Choosing moments to bound the energy of an open chain of 12 sites in the attractive Hubbard model

The 12 sites have one orbital each, and the 11 bonds are 1–2–…–12. The Hamiltonian is H = −t Σ hᵢⱼ + U Σ nᵢ↑nᵢ↓, where hᵢⱼ = Σσ (c†ᵢσ cⱼσ + h.c.) hops along a bond. Here t = 1 and U = −4, so energies are in units of t.

E₀ is the lowest energy of this finite lattice model with 12 electrons. Which of 10 families of constraints raise a lower bound on it most cheaply?

Bounds are rounded outwards (lower ones down, upper ones up), and in the table of candidates, shares between 1.5% and 2% are rounded down. Unless stated otherwise, gaps and percentages come from the printed numbers.

The one-electron levels are ±1.942, ±1.771, ±1.497, ±1.136, ±0.709 and ±0.241, so 12 free electrons close a shell below a gap of 0.482, at a total of −14.59. With the interaction, the best determinant found gives E₀ ≤ −29.187, and a Lanczos vector of spin 0 over 853,776 determinants gives E₀ ≤ −30.526. Their difference, 1.339, serves as the correlation energy.

A ground state makes the matrix ⟨A†B⟩ positive semidefinite for A, B in any list of operators, and has ⟨A†(Σnᵢ − 12)⟩ = 0, so the least ⟨H⟩ under these conditions is a lower bound. The first list has 1, cᵢσ, nᵢ, nᵢ↑nᵢ↓, cᵢ↑cᵢ↓, the spins Sᵢ and their adjoints. Averaging over spin rotations, particle–hole conjugation and the symmetry (1↔12, 2↔11, 3↔10, 4↔9, 5↔8, 6↔7) leaves 171 unknown moments, and the bound is −38.593, which up to rounding is the free value plus U for six pairs. No state has the optimal moments found. They make site 2 empty, single and double with probabilities p₀ = 0.500, p₁ = 0.000 and p₂ = 0.500, for which Cauchy–Schwarz limits √(⟨h₁₂⟩² + ⟨h₂₃⟩²) to √(8p₁)(√p₀ + √p₂) = 0.00, yet they have √(1.710² + 1.006²) = 1.98.

At site 2 the equations of motion are
  [c₂↑, H] = −c₁↑ − c₃↑ − 4n₂↓c₂↑,
  [n₂↓c₂↑, H] = −4n₂↓c₂↑ − (n₂↓c₁↑ − S⁻₂c₁↓ + c†₁↓c₂↑c₂↓) − (n₂↓c₃↑ − S⁻₂c₃↓ + c†₃↓c₂↑c₂↓).
They suggest some of these 10 candidates, each taken together with adjoints, spin-rotated images and i ↔ j:
- Hubbard operators: nᵢ↓cᵢ↑ on the 12 sites
- bond hops: c†ᵢσ cⱼσ′ on the 11 bonds
- bond pairs: cᵢσ cⱼσ′ on the 11 bonds
- charge-dressed electrons: nᵢcⱼ↑ on the 11 bonds
- pair-dressed holes: c†ⱼ↓cᵢ↑cᵢ↓ on the 11 bonds
- assisted hops: Σσ (nᵢ,−σ − ½)c†ᵢσ cⱼσ on the 11 bonds
- spin-dressed Hubbard operators: Sᶻᵢ(nⱼ↓ − ½)cⱼ↑ + S⁻ᵢ(nⱼ↑ − ½)cⱼ↓ on the 11 bonds
- distant charge dressings: nᵢcₖ↑ on the 10 pairs i, k two bonds apart
- distant pair dressings: c†ₖ↓cᵢ↑cᵢ↓ on the 10 pairs i, k two bonds apart
- four-site density matrices: ρ ⪰ 0 on the 9 connected sets of four

Each round tries every candidate left. The table gives the share of the remaining gap that it closes, and in brackets the moments that it adds. Of those that close at least 2% and a third of the round's largest share, the best per added moment is kept. A row ends when its family is kept. We stop after six rounds. Figures for sets whose bounds aren't printed use unrounded values.

candidate | round 1 | round 2 | round 3 | round 4 | round 5 | round 6
Hubbard operators | 87% (51)
bond hops | 89% (170) | 12% (170) | 19% (116) | 13% (116) | 6% (116) | 4% (116)
bond pairs | 0% (60) | 0% (60) | 10% (40)
charge-dressed electrons | 0% (116) | 19% (165) | 11% (112) | 11% (112) | 13% (184)
pair-dressed holes | 0% (105) | 15% (160) | 20% (112) | 17% (112)
assisted hops | 57% (336) | 0% (330) | 2% (224) | 1% (224) | 1% (224) | 1% (224)
spin-dressed Hubbard operators | 18% (126) | 18% (165) | 9% (112) | 6% (112) | 2% (184) | 3% (256)
distant charge dressings | 0% (101) | 12% (151) | 2% (104) | 1.9% (104) | 8% (176) | 2% (248)
distant pair dressings | 0% (105) | 9% (155) | 6% (108) | 5% (108) | 1.8% (180) | 5% (252)
four-site density matrices | 94% (1917) | 70% (1896)

round | added | moments | largest block | seconds for the kept set | E₀ ≥ | gap/correlation energy
1 | Hubbard operators | 222 | 12 | 0.06 | −31.573 | 78%
2 | four-site density matrices | 2118 | 20 | 9.5 | −30.840 | 23%
3 | bond pairs | 2158 | 20 | 9.1 | −30.808 | 21%
4 | pair-dressed holes | 2270 | 23 | 8.0 | −30.760 | 17%
5 | charge-dressed electrons | 2454 | 34 | 12 | −30.729 | 15%
6 | bond hops | 2570 | 34 | 14 | −30.720 | 14%

The charge-dressed electrons work together with the Hubbard operators: they raise the bound by under 0.001 in round 1, but by 0.194 in round 2. Once the Hubbard operators are in, the gain from four-site density matrices falls from 7.576 to 0.733. Leaving one family out of the final set multiplies its gap by 1.15 (Hubbard operators), 1.88 (four-site density matrices), 1.00 (bond pairs), 1.19 (pair-dressed holes), 1.13 (charge-dressed electrons) and 1.05 (bond hops).

Here are some uncertified moments of the optima found, beside the symmetry-averaged trial state's. Spin correlations are left out where the energy needn't fix them yet.

moment | round 1 | round 2 | round 6 | trial state
⟨n₁↑n₁↓⟩ | 0.442 | 0.435 | 0.432 | 0.429
⟨n₂↑n₂↓⟩ | 0.402 | 0.399 | 0.399 | 0.401
⟨n₃↑n₃↓⟩ | 0.414 | 0.400 | 0.402 | 0.403
⟨n₄↑n₄↓⟩ | 0.410 | 0.398 | 0.399 | 0.399
⟨n₅↑n₅↓⟩ | 0.411 | 0.400 | 0.400 | 0.400
⟨n₆↑n₆↓⟩ | 0.411 | 0.399 | 0.397 | 0.400
⟨h₁₂⟩ | 1.213 | 1.163 | 1.204 | 1.276
⟨h₂₃⟩ | 0.986 | 0.904 | 0.854 | 0.750
⟨h₃₄⟩ | 1.050 | 1.115 | 1.097 | 1.159
⟨h₄₅⟩ | 1.030 | 0.945 | 0.930 | 0.810
⟨h₅₆⟩ | 1.037 | 1.098 | 1.082 | 1.132
⟨h₆₇⟩ | 1.034 | 0.947 | 0.954 | 0.822
⟨S₁·S₂⟩ | – | −0.084 | −0.088 | −0.094
⟨S₂·S₃⟩ | – | −0.059 | −0.054 | −0.046
⟨S₃·S₄⟩ | – | −0.077 | −0.075 | −0.082
⟨S₄·S₅⟩ | – | −0.062 | −0.060 | −0.051
⟨S₅·S₆⟩ | – | −0.075 | −0.073 | −0.079
⟨S₆·S₇⟩ | – | −0.062 | −0.063 | −0.052

With the multipliers checked in interval arithmetic, the families kept give −30.720 ≤ E₀ ≤ −30.526. For other values of U, here is the bracket with the first list and Hubbard operators, and the share of it that one more family closes. Families that would need 1800 moments or more in the original model are left out.

U | −8 | −2 | 1 | 2 | 4 | 8 | 16
E₀ ≤ | −51.728 | −21.593 | −11.840 | −9.593 | −6.526 | −3.728 | −1.943
E₀ ≥ | −52.788 | −22.176 | −12.054 | −10.176 | −7.573 | −4.788 | −2.640
bond hops | 5% | 7% | <0.1% | 7% | 12% | 5% | 2%
bond pairs | 0% | 0% | 0% | 0% | 0% | 0% | 0%
charge-dressed electrons | 19% | 18% | 18% | 18% | 18% | 19% | 16%
pair-dressed holes | 18% | 14% | 11% | 9% | 8% | 6% | 2%
assisted hops | 0% | 0% | 0% | 0% | 0% | 0% | 0%
spin-dressed Hubbard operators | 13% | 18% | 19% | 22% | 32% | 56% | 61%
distant charge dressings | 7% | 18% | 17% | 10% | 4% | 1% | 0.1%
distant pair dressings | 5% | 13% | 14% | 8% | 3% | 1% | 0.1%